Weighted cluster bounds for the attractive Hubbard model on a two-dimensional net with pentagons, 8-rings and five sites per cell at n = 1

Spin-½ electrons move on an infinite two-dimensional lattice with sites A, B, C, D and E in each cell. Each cell's bonds, with the far end's cell offset in brackets, are of four types:
  α: A–B, A–D(0,1)
  β: A–C, C–A(0,1)
  γ: A–E, E–A(1,0)
  δ: B–D
Coordination numbers are 6 for A, and 2 for B, C, D and E.

  H = −Σ_bonds t T_ij + Σ_sites U d_i,

with T_ij = Σ_σ (c†_iσ c_jσ + h.c.), n_i = n_i↑ + n_i↓ and d_i = n_i↑ n_i↓. Here t = 1 and U = −3. There is n = 1 electron per site, and e is the ground-state energy per site. How well do clusters of 2 to 8 sites, and stars, bound e from below?

Bounds are rounded outwards (lower ones down, upper ones up), and levels are rounded down unless marked “about”. Unless stated otherwise, gaps and percentages come from the printed numbers.

Single bonds. Sharing each site's terms equally among its bonds writes H − μ Σ n_i, with μ = −1.5, as a sum of two-site operators h.
  α, 2 per cell (1 = A, 2 = B): h = −T_12 − 0.5 d_1 − 1.5 d_2 + 0.25 n_1 + 0.75 n_2. With N = 0 to 4 electrons the lowest levels are 0, 0.5 − 0.25√17 ≥ −0.5308, 0.5 − 0.5√17 ≥ −1.5616, 0.5 − 0.25√17 ≥ −0.5308 and 0.
  β, 2 per cell (1 = A, 2 = C): the same h as α.
  γ, 2 per cell (1 = A, 2 = E): the same h as α.
  δ, 1 per cell (1 = B, 2 = D): h = −T_12 − 1.5(d_1 + d_2) + 0.75(n_1 + n_2). The levels are 0, −0.25, 0.75 − 0.25√73 ≥ −1.3861, −0.25 and 0.
A cell has ⟨Σ n_i⟩ = 5, so e ≥ [2 × (−1.5616) + 2 × (−1.5616) + 2 × (−1.5616) − 1.3861 − 1.5 × 5]/5 ≥ −3.6512.

Stars. Give each site its own terms, with μ = −1.5, and half of each of its bonds. Its neighbours then enter through a single orbital 2, with hopping ½√(Σt²).
  A: Σt² = 6 × 1², so h = −√1.5 T_12 − 3 d_1 + 1.5 n_1, with lowest level 0.75 − 0.25√105 ≥ −1.8118 at N = 2.
  B and D: Σt² = 2 × 1², so h = −√0.5 T_12 − 3 d_1 + 1.5 n_1, with lowest level 0.75 − 0.25√41 ≥ −0.8508 at N = 2.
  C: Σt² = 2 × 1², so h = −√0.5 T_12 − 3 d_1 + 1.5 n_1, with lowest level 0.75 − 0.25√41 ≥ −0.8508 at N = 2.
  E: Σt² = 2 × 1², so h = −√0.5 T_12 − 3 d_1 + 1.5 n_1, with lowest level 0.75 − 0.25√41 ≥ −0.8508 at N = 2.
So e ≥ [−1.8118 + 2 × (−0.8508) − 0.8508 − 0.8508 − 1.5 × 5]/5 = −2.5430.

Upper bounds come from trial states. Uncorrelated sites, filled at random so as to minimize just the on-site terms, have energy −1.5. A BCS state (on-site pair amplitudes up to 0.39) gives e ≤ −2.2174. Separate strips holding 13/14 of the bonds, in matrix-product states of bond dimension 120, give e ≤ −2.2181. A gap is the distance from a lower bound to −2.2181, relative to the energy −1.5 + 2.2181 = 0.7181 gained over the uncorrelated sites.

Anderson's clusters. Averaging a ground state over the lattice's symmetries keeps its energy and gives equivalent terms equal means. The equivalent sites are B ~ D. So if a cluster operator h has the same total coefficient, for each type of term, as one cell of H − μ Σ n_i, then 5e − 5μ = ⟨h⟩, which is at least the lowest level λ of h over all sectors of particle number and Sᶻ. Each bound has its own best μ, and a cluster's means refer to a mixture of the lowest states of h with the right density. Several clusters (I, II, …) may share h, and then their λ add. In equal sharing, each of them counts once for every symmetric copy that it has per cell. The table gives the lower bound on e when each total is shared equally, and when the shares are optimized. Sites are named by position, so B10 is site B of cell (1,0).
row | sites | shape | bonds | largest sector | equal weights | optimized | gap | seconds
(a) | A00 C00 D01; A00 B00 D00; A00 B00 E00 | path; path; path | 1α 1β; 1α 1δ; 1α 1γ | 9 | −3.1581 | −3.0513 | 116% | 0.1
(b) | A00 B00 D00; A00 C00 E00 | path; path | 1α 1δ; 1β 1γ | 9 | −3.0318 | −2.9542 | 103% | <0.1
(c) | A00 C00 B01 D01; A00 B00 E00 D01 | path; star | 1α 1β 1δ; 2α 1γ | 36 | −3.0810 | −3.0105 | 110% | 0.1
(d) | A00 C00 B01 D01; A00 B00 D00 E00 | path; path | 1α 1β 1δ; 1α 1γ 1δ | 36 | −3.0593 | −3.0394 | 114% | 0.1
(e) | A00 C00 E00 B01 D01 | tree | 1α 1β 1γ 1δ | 100 | −2.6936 | −2.6785 | 64% | <0.1
(f) | A00 C00 E00 A01 B01 D01 | 5-ring, one dangling site | 2α 2β 1γ 1δ | 400 | −2.7328 | −2.6175 | 56% | 0.4
(g) | A00 C00 E00 A01 B01 D01 E01 | 5-ring, two dangling sites | 2α 2β 2γ 1δ | 1225 | −2.5921 | −2.5921 | 52% | 0.3
(h) | A00 C00 E00 A01 B01 D01 A10 | 5-ring, two dangling sites | 2α 2β 2γ 1δ | 1225 | −2.6361 | −2.5601 | 48% | 1
(i) | E01 A10 C10 A11 B11 D11 E11 D12 | 5-ring, three dangling sites | 3α 2β 2γ 1δ | 4900 | −2.5670 | −2.4512 | 32% | 7
With equal weights (c), (d) and (f) each lose to some smaller cluster. Optimized, (h) with 7 sites beats every equal-weight row.

Number the sites as listed, from 1. Row (a) has bonds α 13, β 12 in I, α 12, δ 23 in II and α 12, γ 13 in III. Its optimized weights, at μ = −1.5, round to
  h on I = −0.74 T_13 − 2 T_12 − 1.53 d_1 + 0.05 d_3 − 3 d_2 + 0.76 n_1 − 0.02 n_3 + 1.5 n_2.
  h on II = −0.52 T_12 − T_23 + 0.06 d_1 − 4.41 d_2 − 1.69 d_3 − 0.03 n_1 + 2.2 n_2 + 0.85 n_3.
  h on III = −0.74 T_12 − 2 T_13 − 1.53 d_1 + 0.05 d_2 − 3 d_3 + 0.77 n_1 − 0.03 n_2 + 1.5 n_3.
With 0, 1, 2, … electrons the lowest levels are about 0.00, −1.19, −3.296, −3.291, −3.286, −1.19, 0.00 on I; 0.00, −0.21, −1.176, −1.174, −1.173, −0.21, 0.00 on II; 0.00, −1.19, −3.286, −3.291, −3.296, −1.19, 0.00 on III. The proved minima give e ≥ [−3.2957 − 1.1765 − 3.2957 − 1.5 × 5]/5 ≥ −3.0536. A separate certificate, not shown, has less rounded coefficients, and its own minima over all particle numbers give −3.0513.

Row (e) has bonds α 15, β 12, γ 13, δ 45. Its optimized weights, at μ = −1.5, round to
  h = −2 T_15 − 2 T_12 − 2 T_13 − T_45 − 3 d_1 + 0.26 d_4 − 6.26 d_5 − 3 d_2 − 3 d_3 + 1.5 n_1 − 0.13 n_4 + 3.13 n_5 + 1.5 n_2 + 1.5 n_3.
The levels are about 0.00, −1.82, −4.96, −5.39, −5.892, −5.39, −5.892, −5.39, −4.96, −1.82, 0.00. The proved minimum gives e ≥ [−5.8922 − 1.5 × 5]/5 ≥ −2.6785.

Row (f) has bonds α 16 45, β 12 24, γ 13, δ 56. Its optimized weights, at μ = −1.5, round to
  h = −1.6 T_16 − 0.4 T_45 − 1.72 T_12 − 0.28 T_24 − 2 T_13 − T_56 − 3.5 d_1 + 0.5 d_4 − 2.25 d_5 − 3.75 d_6 − 3 d_2 − 3 d_3 + 1.72 n_1 − 0.22 n_4 + 1.13 n_5 + 1.87 n_6 + 1.5 n_2 + 1.5 n_3.
The levels are about 0.00, −1.50, −4.39, −4.77, −5.38, −5.588, −5.586, −5.593, −5.45, −4.79, −4.31, −1.45, 0.00. The proved minimum gives e ≥ [−5.5934 − 1.5 × 5]/5 ≥ −2.6187. A separate certificate with less rounded coefficients gives −2.6175.

Row (h) has bonds α 16 45, β 12 24, γ 13 37, δ 56. In its certificate, at μ = −1.73, h is the sum over rows of the coefficient times the average of the operators.
operators | equal share | mean at equal shares (uncertified) | optimized coefficient, rounded
T_ij on α bonds, total −2:
  T_16 | 1/2 | 1.06 | −1.46
  T_45 | 1/2 | 1.15 | −0.54
T_ij on β bonds, total −2:
  T_12 | 1/2 | 1.05 | −1.47
  T_24 | 1/2 | 1.22 | −0.53
T_ij on γ bonds, total −2:
  T_13 | 1/2 | 0.84 | −1.49
  T_37 | 1/2 | 1.57 | −0.51
d_i on A, total −3:
  d_1 | 1/3 | 0.45 | −3.11
  d_4 | 1/3 | 0.46 | 0.01
  d_7 | 1/3 | 0.55 | 0.1
d_i on B and D, total −6:
  d_5 | 1/2 | 0.36 | −2.38
  d_6 | 1/2 | 0.36 | −3.62
n_i on A, total 1.73:
  n_1 | 1/3 | 1.28 | 1.49
  n_4 | 1/3 | 1.28 | 0.18
  n_7 | 1/3 | 1.38 | 0.06
n_i on B and D, total 3.46:
  n_5 | 1/2 | 1.01 | 1.44
  n_6 | 1/2 | 1.01 | 2.02
The terms that leave no choice add −T_56 − 3 d_2 − 3 d_3 + 1.73 n_2 + 1.73 n_3.
The levels are about 0.00, −1.08, −3.40, −3.59, −4.02, −4.05, −4.152, −4.151, −4.149, −3.51, −3.12, −1.99, −1.30, 1.10, 2.30. The proved minimum gives e ≥ [−4.1521 − 1.73 × 5]/5 ≥ −2.5605. A separate certificate with less rounded coefficients gives −2.5601. Equal weights let ⟨T_37⟩ exceed ⟨T_13⟩ by 0.73, and the optimum brings both to about 1.12.

Reweighting (h) gains 0.0760, or 18% of its gap at equal weights. By the unrounded bounds of separate runs, reweighting only T_ij gives 50% of that gain, only d_i gives 3% and only n_i gives 1%. Reweighting all but T_ij gives 7%, all but d_i gives 59% and all but n_i gives 69%.

The gap 0.3420 of (h) splits among the terms of H by the difference of their uncertified means:
term | coefficient per site | mean in the bound | in the best trial state | part of the gap
T_ij on α bonds | −0.4 | 0.87794 | 0.65424 | 0.0895
T_ij on β bonds | −0.4 | 1.14009 | 0.72014 | 0.1680
T_ij on γ bonds | −0.4 | 1.12103 | 0.63501 | 0.1944
T_ij on δ bonds | −0.2 | 1.35217 | 1.39500 | −0.0086
d_i on A | −0.6 | 0.37934 | 0.37078 | 0.0051
d_i on B and D | −1.2 | 0.38699 | 0.39526 | −0.0099
d_i on C | −0.6 | 0.36857 | 0.40392 | −0.0212
d_i on E | −0.6 | 0.20144 | 0.32713 | −0.0754
These approximate parts add up to 0.3419.

Result: −2.4512 ≤ e ≤ −2.2181, a gap of 32%. The lower bound comes from row (i), by a separate certificate that is not shown.